Completing the square for a three-term power-law potential in three dimensions

(a) A particle in three dimensions has H = −∇² + V with V = 2r − 16/r + 6/r² (ħ²/2m = 1). E₀ is its lowest energy. Bound E₀ from below by factorizing H, and from above by a trial state.
(b) A particle in three dimensions has H = −∇² + V with V = 2r − 16/r + 10/r² (ħ²/2m = 1). E₀ is its lowest energy with angular momentum ℓ = 1. The rest is as in (a).
(c) A particle in three dimensions has H = −∇² + V with V = 2r − 16/r + 18/r² (ħ²/2m = 1). E₀ is its lowest energy with angular momentum ℓ = 3. The rest is as in (a).

Bounds are rounded outwards (lower ones down, upper ones up). Gaps, and the percentages by which bounds miss, come from the rounded numbers as printed.

(a) The ground state has no node, so work among radial states. Here ∇²ψ = ψ″ + 2ψ′/r, with weight r².

For real W(r), integrating ‖ψ′ + Wψ‖² by parts gives H = A†A + U, with A = d/dr + W and U = V + div W − W², where div W = W′ + 2W/r (it is enough to treat ψ that vanish near r = 0). As A†A ≥ 0, E₀ ≥ inf U, and a number lies under U if the difference can be written with no negative term.

With W = a, U = 2r − a² + (2a − 16)/r + 6/r², and inf U is largest near a = 1.24. For W = 1,
  div W = 2/r and W² = 1
  U = 2r − 1 − 14/r + 6/r²
  r²(U + 38/5) = 2r³ + 33r²/5 − 14r + 6 = (r − 4/5)²(2r + 44/5) + (r − 3/5)² + 1/125 ≥ 0
so E₀ ≥ −38/5 = −7.6.

With W = b + a/r, U = 2r − b² + (−2ab + 2b − 16)/r + (−a² + a + 6)/r², and inf U is largest near a = −2.00 and b = 3.00. For W = 3 − 2/r,
  div W = 6/r − 2/r² and W² = 9 − 12/r + 4/r²
  U = 2r − 9 + 2/r
  r(U + 5) = 2r² − 4r + 2 = 2(r − 1)² ≥ 0
so E₀ ≥ −5.

Upper bound. The mean energy of any trial state is at least E₀. Take ψ = φ = r^(7/3) e^(−10r/3), so that ψ′/φ = 7/(3r) − 10/3. Averaging over the normalized φ², ⟨rⁿ⁺¹⟩/⟨rⁿ⟩ = (3n + 23)/20, so ⟨1/r²⟩ = 20/17, ⟨1/r⟩ = 1 and ⟨r⟩ = 23/20. Then
  kinetic = ⟨100/9 − 140/(9r) + 49/(9r²)⟩ = 100/9 − 140/9 + 980/153 = 100/51
  potential = ⟨2r − 16/r + 6/r²⟩ = 23/10 − 16 + 120/17 = −1129/170
and E₀ ≤ 100/51 − 1129/170 = −2387/510 < −4.68.

So −5.00 ≤ E₀ ≤ −4.68, a gap of 7.1% of the zero-point energy (4.53). Numerically (uncertified) E₀ ≈ −4.687. On the same scale the lower bounds −7.60 and −5.00 miss it by 64% and 6.9%, and the upper by 0.15%. In the numerical state, and for the last W, ⟨A†A⟩ makes up 5% of E₀ + 5 and ⟨U + 5⟩ the other 95%.

(b) Writing ψ = rYf(r), with Y a spherical harmonic, makes f a radial function in 5 dimensions, with ∇²f = f″ + 4f′/r and weight r⁴.

For real W(r), integrating ‖f′ + Wf‖² by parts gives H = A†A + U, with A = d/dr + W and U = V + div W − W², where div W = W′ + 4W/r (it is enough to treat f that vanish near r = 0).

With W = a, U = 2r − a² + (4a − 16)/r + 10/r², and inf U is largest near a = 1.42. For W = 3/2,
  div W = 6/r and W² = 9/4
  U = 2r − 9/4 − 10/r + 10/r²
  r²(U + 3/2) = 2r³ − 3r²/4 − 10r + 10 = (r − 7/5)²(2r + 146/45) + (289/180)(r − 128/85)² ≥ 0
so E₀ ≥ −3/2 = −1.5.

With W = b + a/r, U = 2r − b² + (−2ab + 4b − 16)/r + (−a² + 3a + 10)/r², and inf U is largest near a = −2.00 and b = 2.59. For W = 5/2 − 2/r,
  div W = 10/r − 6/r² and W² = 25/4 − 10/r + 4/r²
  U = 2r − 25/4 + 4/r
  r(U + 3/5) = 2r² − 113r/20 + 4 = 2(r − 113/80)² + 31/3200 ≥ 0
so E₀ ≥ −3/5 = −0.6.

Upper bound. Take f = φ = r^(23/8) e^(−13r/4), so that f′/φ = 23/(8r) − 13/4. Averaging over the normalized φ², ⟨rⁿ⁺¹⟩/⟨rⁿ⟩ = (4n + 43)/26, so ⟨1/r²⟩ = 52/105, ⟨1/r⟩ = 2/3 and ⟨r⟩ = 43/26. Then
  kinetic = ⟨169/16 − 299/(16r) + 529/(64r²)⟩ = 169/16 − 299/24 + 6877/1680 = 923/420
  potential = ⟨2r − 16/r + 10/r²⟩ = 43/13 − 32/3 + 104/21 = −219/91
and E₀ ≤ 923/420 − 219/91 = −163/780 < −0.2089.

So −0.6000 ≤ E₀ ≤ −0.2089, a gap of 10% of the height above the bottom of the well (3.86). Numerically (uncertified) E₀ ≈ −0.21760. On the same scale the lower bounds −1.5000 and −0.6000 miss it by 33% and 9.9%, and the upper by 0.23%. In the numerical state, and for the last W, ⟨A†A⟩ makes up 12% of E₀ + 3/5 and ⟨U + 3/5⟩ the other 88%.

(c) Writing ψ = r³Yf(r), with Y a spherical harmonic, makes f a radial function in 9 dimensions, with ∇²f = f″ + 8f′/r and weight r⁸.

For real W(r), integrating ‖f′ + Wf‖² by parts gives H = A†A + U, with A = d/dr + W and U = V + div W − W², where div W = W′ + 8W/r (it is enough to treat f that vanish near r = 0).

With W = a, U = 2r − a² + (8a − 16)/r + 18/r², and inf U is largest near a = 1.64. For W = 3/2,
  div W = 12/r and W² = 9/4
  U = 2r − 9/4 − 4/r + 18/r²
  r²(U − 4) = 2r³ − 25r²/4 − 4r + 18 = (r − 7/3)²(2r + 26/15) + (27/20)(r − 68/27)² ≥ 0
so E₀ ≥ 4.

With W = b + a/r, U = 2r − b² + (−2ab + 8b − 16)/r + (−a² + 7a + 18)/r², and inf U is largest near a = −2.00 and b = 2.39. For W = 5/2 − 2/r,
  div W = 20/r − 14/r² and W² = 25/4 − 10/r + 4/r²
  U = 2r − 25/4 + 14/r
  r(U − 69/16) = 2r² − 169r/16 + 14 = 2(r − 169/64)² + 111/2048 ≥ 0
so E₀ ≥ 69/16 > 4.312.

Upper bound. Take f = φ = r^(13/3) e^(−10r/3), so that f′/φ = 13/(3r) − 10/3. Averaging over the normalized φ², ⟨rⁿ⁺¹⟩/⟨rⁿ⟩ = (3n + 53)/20, so ⟨1/r²⟩ = 8/47, ⟨1/r⟩ = 2/5 and ⟨r⟩ = 53/20. Then
  kinetic = ⟨100/9 − 260/(9r) + 169/(9r²)⟩ = 100/9 − 104/9 + 1352/423 = 388/141
  potential = ⟨2r − 16/r + 18/r²⟩ = 53/10 − 32/5 + 144/47 = 923/470
and E₀ ≤ 388/141 + 923/470 = 6649/1410 < 4.716.

So 4.312 ≤ E₀ ≤ 4.716, a gap of 9.0% of the height above the bottom of the well (4.50). Numerically (uncertified) E₀ ≈ 4.7105. On the same scale the lower bounds 4.000 and 4.312 miss it by 16% and 8.9%, and the upper by 0.12%. In the numerical state, and for the last W, ⟨A†A⟩ makes up 14% of E₀ − 69/16 and ⟨U − 69/16⟩ the other 86%.